Rydberg blockade on a 20-site fragment of the face-centred cubic lattice, at detuning Δ = 3

Among 20 atoms, the blockaded pairs are 1–4, 1–5, 1–10, 1–11, 2–5, 2–6, 2–11, 2–12, 2–14, 3–6, 3–7, 3–12, 3–13, 4–8, 4–10, 4–15, 5–8, 5–11, 5–14, 6–9, 6–12, 6–14, 7–9, 7–13, 7–16, 8–15, 9–16, 10–17, 10–19, 11–14, 11–17, 12–14, 12–18, 13–18, 13–20, 15–19, 16–20, 17–19, 18–20. No such pair may be doubly excited. In units of half the Rabi frequency, H = −Σ σˣᵢ − Δk on the allowed configurations, where k counts excited atoms and Δ = 3. Bound the lowest energy E₀.

Bounds, including those on Hψ/ψ, ⟨k⟩ and the cliques' levels, are rounded outwards (lower ones down, upper ones up). Widths come from the printed bounds.

Keeping the blockade only inside the cliques {1,5,11}, {2,6,12,14}, {3}, {4,8,15}, {7,9,16}, {10,17,19}, {13,18,20} enlarges the space, which can only lower the energy. Each clique is then a superatom whose drive grows as √size, with lowest level −(3 + √(9 + 4×4))/2 = −4, −(3 + √(9 + 4×3))/2 > −3.792 and −(3 + √(9 + 4×1))/2 > −3.303, so E₀ ≥ −4 − 5×3.792 − 3.303 = −26.263.

Off-diagonal elements are ≤ 0, so E₀ ≥ min Hψ/ψ for any ψ > 0 (Barta). The N(k) configurations with k excitations leave at most F(k) atoms free to be excited. Take ψ = 1.3ᵏ. Then Hψ/ψ (last column) is lowest for an excited set that leaves the most free:
k | N | such a set | its free atoms | F | −k/1.3 − 3k − 1.3F ≥
0 | 1 | {} | {1…20} | 20 | −26
1 | 20 | {8} | {1,2,3,6,7,9…14,16…20} | 16 | −24.57
2 | 151 | {1,8} | {2,3,6,7,9,12,13,14,16…20} | 13 | −24.44
3 | 542 | {1,8,17} | {2,3,6,7,9,12,13,14,16,18,20} | 11 | −25.61
4 | 959 | {1,2,8,17} | {3,7,9,13,16,18,20} | 7 | −24.18
5 | 788 | {1,2,3,8,9} | {17,18,19,20} | 4 | −24.05
6 | 253 | {1,2,3,8,9,17} | {18,20} | 2 | −25.22
7 | 18 | {1,2,3,8,9,17,18} | {} | 0 | −26.39
So this ψ gives E₀ ≥ −26.39. From above, ψ = 3.7ᵏ weights the rows by N×13.69ᵏ, mostly k = 5 (10.2%), k = 6 (45.0%) and k = 7 (43.8%). The unrounded weights give ⟨k⟩ ≥ 6.316, so E₀ ≤ −(3 + 2/3.7)⟨k⟩ ≤ −22.36.

Now let ψ be any function of k. Barta gives E₀ ≥ −25.09 if every ratio r(k) = ψ(k+1)/ψ(k) has F(k)r(k) ≤ 25.09 − 3k − k/r(k−1). Rounding each down:
  r(0) = 25.09/20 → 1.254
  r(1) = (25.09 − 3 − 1/1.254)/16 → 1.33
  r(2) = (25.09 − 6 − 2/1.33)/13 → 1.352
  r(3) = (25.09 − 9 − 3/1.352)/11 → 1.261
  r(4) = (25.09 − 12 − 4/1.261)/7 → 1.416
  r(5) = (25.09 − 15 − 5/1.416)/4 → 1.639
  r(6) = (25.09 − 18 − 6/1.639)/2 → 1.714
and finally 25.09 − 21 − 7/1.714 ≈ 0.0060 ≥ 0. This is a tridiagonal eigenproblem with squared off-diagonals (k+1)F(k) = 20, 32, 39, 44, 35, 24, 14. Rayleigh's upper bound replaces F(k) by its mean (k+1)N(k+1)/N(k), giving 20, 2²×151/20 ≈ 30.2, 3²×542/151 ≈ 32.3, 4²×959/542 ≈ 28.3, 5²×788/959 ≈ 20.5, 6²×253/788 ≈ 11.6, 7²×18/253 ≈ 3.49.

Or each excited atom brings its own factor:
atoms | neighbours | factor | true occupation ≈
8, 9, 17, 18 | 8: {4,5,15} | 1.57 | 0.65
15, 16, 19, 20 | 15: {4,8,19} | 1.57 | 0.22
1, 3 | 1: {4,5,10,11} | 2.11 | 0.91
4, 7, 10, 13 | 4: {1,8,10,15} | 0.68 | 0.001
2, 14 | 2: {5,6,11,12,14} | 1.49 | 0.43
5, 6, 11, 12 | 5: {1,2,8,11,14} | 0.68 | 0.0003
Of the 2732 configurations, none is worse than the first of these three:
  none excited, all free: −2×2.11 − 2×1.49 − 8×0.68 − 8×1.57 ≥ −25.200
  {1,2,3,15,16,17,18} excited, none free: −21 − 2/2.11 − 1/1.49 − 4/1.57 ≥ −25.167
  {1,2,3,9,15,17,18} excited, none free: −21 − 2/2.11 − 1/1.49 − 4/1.57 ≥ −25.167
So E₀ ≥ −25.200, against −26.39 with one factor.

Barta's and Rayleigh's bounds, each optimized separately, with parameters counted after symmetry and widths relative to the 3.1454 that driving provably gains below −21:
  ψ(k), from the two tridiagonal eigenvalues (7 parameters): [−25.0866, −22.5531], 81%
  a factor per excited atom (6 parameters): [−25.1705, −24.1017], 34%
  × a function of k (12 parameters): [−24.6233, −24.1023], 17%
  × a factor per free atom (18 parameters, 0.1 s): [−24.2058, −24.1423], 2.0%
  × second-neighbour pair factors (25 parameters, 0.1 s): [−24.1947, −24.1426], 1.7%
  eigenvector (all 2732 configurations): [−24.1455, −24.1454]

Eigenvectors also give E₀ ≥ −22.614 at Δ = 2.75 and −25.7018 at 3.25. By concavity in Δ, the ground state's ⟨k⟩ lies between 4(24.1454 − 22.614) = 6.1256 and 4(25.7018 − 24.1454) = 6.2256. So a measurement finds one of the 18 maximum independent sets with probability ≥ ⟨k⟩ − 6 ≥ 0.1256 (numerically 0.42).